Bottom of the lowest band, from local energies, in a one-dimensional lattice with a centre of inversion

A particle in the infinite continuum has H = −∇² + V, where

V = 0.6 C₁ + 0.3 C₂ − 0.2 C₃ − 0.2 C₄
C₁ = cos x
C₂ = cos 2x
C₃ = cos 3x
C₄ = cos 4x

Here x is the position times the lattice's wave number b, and energies are in units of ħ²b²/2m. Bound the least energy E₀, which is measured from V's mean.

Bounds are rounded outwards (lower ones down, upper ones up). Percentages come from the printed numbers.

Term by term V ≥ −(0.6×1 + 0.3×1 + 0.2×1 + 0.2×1) = −1.3, and subdividing the cell proves V ≥ v = −0.657. To improve on E₀ ≥ −0.657, write H = (∇ + ∇S)†·(∇ + ∇S) + ε, with S real and periodic. Here ε = V + ∇²S − |∇S|² is the local energy of exp(−S). The first term is nonnegative and annihilates exp(−S), so min ε ≤ E₀ ≤ max ε (Barta).

Build S from C₁, C₂, C₃ and C₄. Each symmetrized wave C below has −∇²C = tC, so its coefficient in ∇Cᵢ·∇Cⱼ is that in CᵢCⱼ times (tᵢ + tⱼ − t)/2.

wave | t | size at most
C₁ | 1 | 1
C₂ | 4 | 1
C₃ | 9 | 1
C₄ | 16 | 1
C₅ = cos 5x | 25 | 1
C₆ = cos 6x | 36 | 1
C₇ = cos 7x | 49 | 1
C₈ = cos 8x | 64 | 1

C₁² = 1/2 + (1/2) C₂, so |∇C₁|² = 1/2 − (1/2) C₂
C₁C₂ = (1/2) C₁ + (1/2) C₃, so ∇C₁·∇C₂ = C₁ − C₃
C₁C₃ = (1/2) C₂ + (1/2) C₄, so ∇C₁·∇C₃ = (3/2) C₂ − (3/2) C₄
C₁C₄ = (1/2) C₃ + (1/2) C₅, so ∇C₁·∇C₄ = 2 C₃ − 2 C₅
C₂² = 1/2 + (1/2) C₄, so |∇C₂|² = 2 − 2 C₄
C₂C₃ = (1/2) C₁ + (1/2) C₅, so ∇C₂·∇C₃ = 3 C₁ − 3 C₅
C₂C₄ = (1/2) C₂ + (1/2) C₆, so ∇C₂·∇C₄ = 4 C₂ − 4 C₆
C₃² = 1/2 + (1/2) C₆, so |∇C₃|² = 9/2 − (9/2) C₆
C₃C₄ = (1/2) C₁ + (1/2) C₇, so ∇C₃·∇C₄ = 6 C₁ − 6 C₇
C₄² = 1/2 + (1/2) C₈, so |∇C₄|² = 8 − 8 C₈

For S = s₁C₁ + s₂C₂ + s₃C₃ + s₄C₄, ε has mean −0.5 s₁² − 2 s₂² − 4.5 s₃² − 8 s₄², and its terms include C₁ times 0.6 − s₁ − 2 s₁s₂ − 6 s₂s₃ − 12 s₃s₄, C₂ times 0.3 − 4 s₂ + 0.5 s₁² − 3 s₁s₃ − 8 s₂s₄, C₃ times −0.2 − 9 s₃ + 2 s₁s₂ − 4 s₁s₄ and C₄ times −0.2 − 16 s₄ + 3 s₁s₃ + 2 s₂².

The coefficients 0.6, 0.075, −1/45 and −0.0125 would make ∇²S cancel V. Tuned for a term-by-term estimate, S = 0.49 C₁ + 0.11 C₂ − 0.008 C₃ − 0.012 C₄ gives
ε = −0.14569 + 0.006328 C₁ + 0.00237 C₂ + 0.00332 C₃ + 0.00444 C₄ − 0.0288 C₅ − 0.010272 C₆ + 0.001152 C₇ + 0.001152 C₈.
The waves add up to at most 0.0579 in size, so E₀ ≥ −0.204.

Tuned for the true minimum, S = 0.46 C₁ + 0.1 C₂ − 0.007 C₃ − 0.01 C₄ gives
ε = −0.1268205 + 0.05136 C₁ + 0.02346 C₂ − 0.0266 C₃ − 0.02966 C₄ − 0.0226 C₅ − 0.0077795 C₆ + 0.00084 C₇ + 0.0008 C₈.
At x = π/2, ε ≈ −0.171, and subdivision proves −0.174 ≤ ε ≤ −0.01 everywhere.

Since min ε is concave in S, it can be maximized numerically, and then proved by subdivision. The listed waves join S in order of their terms' sizes in the last ε above. The shortfall is measured from the upper end of −0.14795867 ≤ E₀ ≤ −0.14795866, which Ritz's method and a Schur complement give in 56 fully symmetric functions (the ground state is positive, so it has that symmetry).

waves in S | rounded coefficients of C₁, C₂, C₃, C₄ | E₀ ≥ | relative shortfall | time
C₁, C₂, C₃ and C₄ | 0.47, 0.11, −0.007, −0.010 | −0.161 | 8.8% | 13 ms
+ C₅, C₆ | 0.49, 0.11, −0.007, −0.011 | −0.1494 | 0.97% | 27 ms
+ C₇, C₈ | 0.49, 0.11, −0.007, −0.011 | −0.14808 | 0.082% | 24 ms
+ 7 more from the previous row's ε | 0.49, 0.11, −0.007, −0.011 | −0.14795873 | 4.7×10⁻⁵% | 20 ms

Second-order perturbation theory gives −0.6²×(1/2)/1 − 0.3²×(1/2)/4 − 0.2²×(1/2)/9 − 0.2²×(1/2)/16 ≈ −0.1947, which is provably too low, by about 32% of |E₀|.

Scale V by λ, and compare the first row's bound and relative shortfall with those of the Schur complement on the 5 functions of least t, which lowers λV among the rest to a floor proved afresh for each λ. Barta's bounds use the unrounded coefficients.

λ | E₀ at most | floor of λV | rounded coefficients in S | Barta | Schur
1 | −0.14795866 | −0.657 | 0.47, 0.11, −0.007, −0.010 | −0.161 (8.8%) | −0.1479604 (0.0012%)
4 | −1.14737 | −2.63 | 1.1, 0.40, 0.01, −0.02 | −1.192 (3.9%) | −1.14775 (0.033%)
16 | −6.189 | −10.6 | 1.6, 0.95, −0.04, −0.06 | −6.38 (3.1%) | −6.255 (1.1%)

The Schur bound is the higher at each of these depths.